A particle in a nonomino

A · · ·
B C · ·
D E · ·
F G H I

A to I are unit squares. Bound the lowest eigenvalue λ of the continuum −∇² in the lettered region, with ψ = 0 on its walls. Where is the coarse lower bound's slack?

Bounds are rounded outwards (lower ones down, upper ones up). Gaps come from the printed bounds.

Enlarging the region lowers λ, so the enclosing 4×4 box gives λ ≥ π²(1/16 + 1/16) ≥ 1.233. Rounding it into a disc of the same area 9 also lowers it (Faber–Krahn), so λ ≥ 2.4048²π/9 ≥ 2.018. Along a wall-to-wall chord of length ℓ, the kinetic energy is at least π²/ℓ² per unit probability. Summed over the axis-parallel chords through a point, 1/ℓ² is 1/16 + 1/16 = 1/8 in F; 1/16 + 1/9 = 25/144 in G; 1/16 + 1/4 = 5/16 in B and D; 1/9 + 1/4 = 13/36 in C and E; 1/16 + 1 = 17/16 in A, H and I. So λ ≥ π²/8 ≥ 1.233.

The inscribed 2×3 rectangle BCDEFG gives λ ≤ 13π²/36 ≤ 3.565. A better trial state mixes the normalized ground states of three rectangles, each extended by zero: u₁ on BCDEFG (2×3, level 3.565), u₂ on ABDF (1×4, level 10.49) and u₃ on FGHI (4×1, level 10.49). Where they overlap, (∫uᵢuⱼ, ∫∇uᵢ·∇uⱼ) is (0.534, 1.65) for u₁u₂; (0.214, 0.369) for u₁u₃; (0.0576, 0.0712) for u₂u₃. These are rounded to the safe side, and ψ = 50u₁ + 2u₂ + 3u₃ has ∫ψ² ≥ 2684.6912 and ∫|∇ψ|² ≤ 9490.4244, so λ ≤ 3.536.

Hersch's method gives each shared edge its own number p, and adds p∫ψ² over that edge to the energy on one side and −p∫ψ² on the other, which changes nothing in total. Each square then separates into intervals with these Robin coefficients at their ends (∞ at walls), and λ is at least the lowest square's level. The table gives each interval's two coefficients and its ground state, with rounded constants and coordinates measured within the square, and adds up the exact levels, each rounded down.

square | x ends: ground state | y ends: ground state | level ≥
A | (∞, ∞): sin(πx) | (−2.58, ∞): sinh(2.55(1−y)) | 9.869 − 6.496 = 3.373
B | (∞, 0.24): sin(1.71x) | (−0.52, 2.58): sin(0.649(1−y) + 0.25) | 2.924 + 0.420 = 3.344
C | (−0.24, ∞): sin(1.40(1−x)) | (−0.49, ∞): sin(1.18(1−y)) | 1.963 + 1.382 = 3.345
D | (∞, −0.08): sin(1.52x) | (0.61, 0.52): cos(1.01y − 0.54) | 2.304 + 1.029 = 3.333
E | (0.08, ∞): sin(1.62(1−x)) | (0.28, 0.49): cos(0.845y − 0.32) | 2.624 + 0.714 = 3.338
F | (∞, −0.1): sin(1.50x) | (∞, −0.61): sin(1.04y) | 2.263 + 1.082 = 3.345
G | (0.1, 2.55): sin(1.21(1−x) + 0.44) | (∞, −0.28): sin(1.37y) | 1.464 + 1.874 = 3.338
H | (−2.55, 2.58): sinh(2.55(1−x) + 2.6) | (∞, ∞): sin(πy) | −6.502 + 9.869 = 3.367
I | (−2.58, ∞): sinh(2.55(1−x)) | (∞, ∞): sin(πy) | −6.496 + 9.869 = 3.373

Hence λ ≥ 3.333, set by D. Subdividing tightens this. Each row below uses the optimal p on its grid for the lower bound, and Rayleigh–Ritz with piecewise biquadratic functions for the upper one. Graded parts grow as 1:3:5:… from both ends.

parts per side | numbers p | functions | lower | upper | gap/upper | time
1 | 10 | 21 | 3.340 | 3.465 | 3.6% | 20 ms
2 equal | 56 | 113 | 3.373 | 3.434 | 1.8% | 30 ms
4 equal | 256 | 513 | 3.399 | 3.427 | 0.82% | 40 ms
8 equal | 1088 | 2177 | 3.412 | 3.425 | 0.38% | 0.1 s
8 graded | 1088 | 2177 | 3.4178 | 3.4238 | 0.18% | 0.1 s
16 graded | 4480 | 8961 | 3.4218 | 3.4236 | 0.053% | 0.5 s

The certificate's 3.333 closes 94% of the gap between Faber–Krahn's 2.018 and the upper bound 3.4236.

With undivided squares, the best p makes all 9 levels equal, and their Lagrange multipliers act as probabilities. On the best trial state the 9 inequalities have a total slack of 3.4236 − 3.340 ≈ 0.084. The shares, uncertified, are:

square | multiplier | trial probability | slack
E | 29.2% | 29.4% | 7.1%
D | 27.3% | 28.5% | 0.8%
G | 12.5% | 11.5% | 49.1%
B | 11.7% | 11.1% | 28.9%
C | 9.6% | 9.7% | 4.2%
F | 8.6% | 9.3% | 0.1%
H | 0.7% | 0.3% | 5.9%
A | 0.4% | 0.2% | 3.9%
I | <0.1% | <0.1% | <0.1%